Bounds on the magnetization curve of the spin-1/2 Heisenberg antiferromagnet on the stacked maple-leaf lattice, J = (1, 1, 1, 1)

Spins 1/2 sit on the infinite stacked maple-leaf lattice (identical layers directly above each other). Its 3D cell has six sites (A1 to A6), and A4(0,−1,0) is A4 shifted by (0,−1,0) cells. Each cell's 21 bonds form four symmetry classes:
class 1, J₁ = 1: A1–A2, A1–A5, A2–A5, A3–A4, A3–A6, A4–A6 (in a layer, making triangles)
class 2, J₂ = 1: A1–A4(0,−1,0), A2–A6, A3–A5(−1,0,0) (in a layer, making dimers)
class 3, J₃ = 1: A1–A3(1,0,0), A1–A6(0,−1,0), A2–A3, A2–A4(0,−1,0), A4–A5(−1,0,0), A5–A6 (in a layer, making hexagons)
class 4, J₄ = 1: A1–A1(0,0,1), A2–A2(0,0,1), A3–A3(0,0,1), A4–A4(0,0,1), A5–A5(0,0,1), A6–A6(0,0,1) (between layers, making chains)
H = Σ J Sᵢ·Sⱼ − h Σ Sᶻᵢ counts each bond once, with ħ = 1. Bound the ground-state energy per site e at every h ≥ 0, and the field h* at which all spins become polarized.

Decimal bounds and ranges are rounded outwards (lower ends down, upper ends up), and the cone's coefficient of sin²θ up. Gaps and the trial energy's size come from the rounded bounds.

Let c₁, c₂, c₃, c₄ be the mean of ⟨S·S⟩ over each class, and m that of ⟨Sᶻ⟩. Then e = c₁ + (1/2)c₂ + c₃ + c₄ − hm. A piece with total spin T has Tᶻ ≤ T, so any rising line under its levels, plotted against T, is an operator inequality in Tᶻ. Averaged over the piece's symmetry copies, it holds for these means in any state. S₁, S₂, … are a piece's spins as listed, and a sum of spins shares its letter with its quantum number.

The bond A1–A2 has levels −3/4, 1/4 at T = 0, 1, so c₁ ≥ max[−3/4, 2m − 3/4].
The bond A1–A4(0,−1,0) likewise gives c₂ ≥ max[−3/4, 2m − 3/4].
The bond A1–A3(1,0,0) likewise gives c₃ ≥ max[−3/4, 2m − 3/4].
The bond A1–A1(0,0,1) likewise gives c₄ ≥ max[−3/4, 2m − 3/4].
(a) On the triangle {A1, A5, A3(1,0,0)}, T = S₁+S₂+S₃ gives S₁·S₂ + S₁·S₃ + S₂·S₃ = (1/2)T(T+1) − 9/8. Its lowest level for each T is −3/4, 3/4 at T = 1/2, 3/2, and Tᶻ averages to 3m. So
  c₁ + c₂ + c₃ ≥ max[−3/4, (9/2)m − 3/2].
(b) On the 5-site piece {A1, A1(0,0,1), A1(0,0,−1), A5, A3(1,0,0)}, K = S₄+S₅, L = S₂+S₃+K and T = S₁+L give 2S₁·L + S₄·S₅ = T(T+1) − L(L+1) + (1/2)K(K+1) − 3/2. Its lowest level for each T is −11/4, −11/4, 9/4 at T = 1/2, 3/2, 5/2, and Tᶻ averages to 5m. So
  2c₁ + c₂ + 2c₃ + 4c₄ ≥ max[−11/4, 25m − 41/4].
(c) The triangle {A1, A2, A5} has the levels of (a), and Tᶻ averages to 3m. So
  3c₁ ≥ max[−3/4, (9/2)m − 3/2].

Minimizing e under these, with c₁ ≤ 1/4, c₂ ≤ 1/4, c₃ ≤ 1/4, c₄ ≤ 1/4 and |m| ≤ 1/2, gives a broken line:
h | optimal c₁, c₂, c₃, c₄ | optimal m | e ≥
0 to 1/2 | −1/4, 1/4, −3/4, −1/4 | 0 | −9/8
1/2 to 2 | −1/4, −1/12, −5/12, −1/3 | 1/6 | −25/24 − (1/6)h
2 to 6 | −7/32, −1/16, −3/8, −3/8 | 3/16 | −1 − (3/16)h
above 6 | 1/4, 1/4, 1/4, 1/4 | 1/2 | 7/8 − (1/2)h
As e is concave in h, and its slope is at least −1/2, only the corners need proof, each by a positive combination of the inequalities:
  h = 0: e = (1/4)(−c₂) + (1/2)(c₁ + c₂ + c₃) + (1/4)(2c₁ + c₂ + 2c₃ + 4c₄) ≥ −1/16 − 3/8 − 11/16 = −9/8
  h = 1/2: e = (1/4)(c₃ − 2m) + (1/4)(c₁ + c₂ + c₃) + (1/4)(2c₁ + c₂ + 2c₃ + 4c₄) + (1/4)c₁ ≥ −3/16 − 3/16 − 11/16 − 1/16 = −9/8
  h = 2: e = (1/4)(c₃ − 2m) + (1/8)(2c₁ + 2c₂ + 2c₃ − 9m) + (1/4)(2c₁ + c₂ + 2c₃ + 4c₄) + (1/8)(2c₁ − 3m) ≥ −3/16 − 3/8 − 11/16 − 1/8 = −11/8
  h = 6: e = (1/2)(c₃ − 2m) + (c₄ − 2m) + (1/4)(2c₁ + 2c₂ + 2c₃ − 9m) + (1/4)(2c₁ − 3m) ≥ −3/8 − 3/4 − 3/4 − 1/4 = −17/8

Trial states give upper bounds. In the cone state the spins have azimuth 0° at A1, 120° at A2, 270° at A3, 150° at A4, 240° at A5, 30° at A6, advancing by 240°, 240° and 180° per cell along the axes, and one polar angle θ. So e ≤ −0.5915 sin²θ + (7/8) cos²θ − (1/2)h cos θ, which is least at cos θ ≈ 0.1705 h, up to 1.
State 1 has all spins up: c₁ = 1/4, c₂ = 1/4, c₃ = 1/4, c₄ = 1/4 and m = 1/2, so e ≤ 7/8 − (1/2)h.

The pieces are added one at a time below. Gaps are relative to 0.591, the size of the trial energy at h = 0. The last column is what the inequalities allow once e is at most the trial energy, before that is rounded.
h | e ≥ from bonds | with (a) | with (b) | with (c) | e ≤ | gap | m over its saturated value
0 | −2.625 | −1.625 | −1.125 | −1.125 | −0.591 (cone) | 90% | ≤ 0.52
1 | −2.625 | −1.625 | −1.250 | −1.209 | −0.634 (cone) | 97% | ≤ 0.60
2 | −2.625 | −1.625 | −1.417 | −1.375 | −0.761 (cone) | 104% | ≤ 0.69
3 | −2.625 | −1.750 | −1.610 | −1.563 | −0.975 (cone) | 99% | ≤ 0.77
4 | −2.625 | −1.875 | −1.807 | −1.750 | −1.273 (cone) | 81% | 0.08 to 0.86
5 | −2.625 | −2.042 | −2.004 | −1.938 | −1.656 (cone) | 48% | 0.23 to 0.94

Above h = 6 the lower bound equals the polarized state's energy, so h* ≤ 6. The cone is lower than that state up to h = 5.866. So 5.866 ≤ h* ≤ 6.000.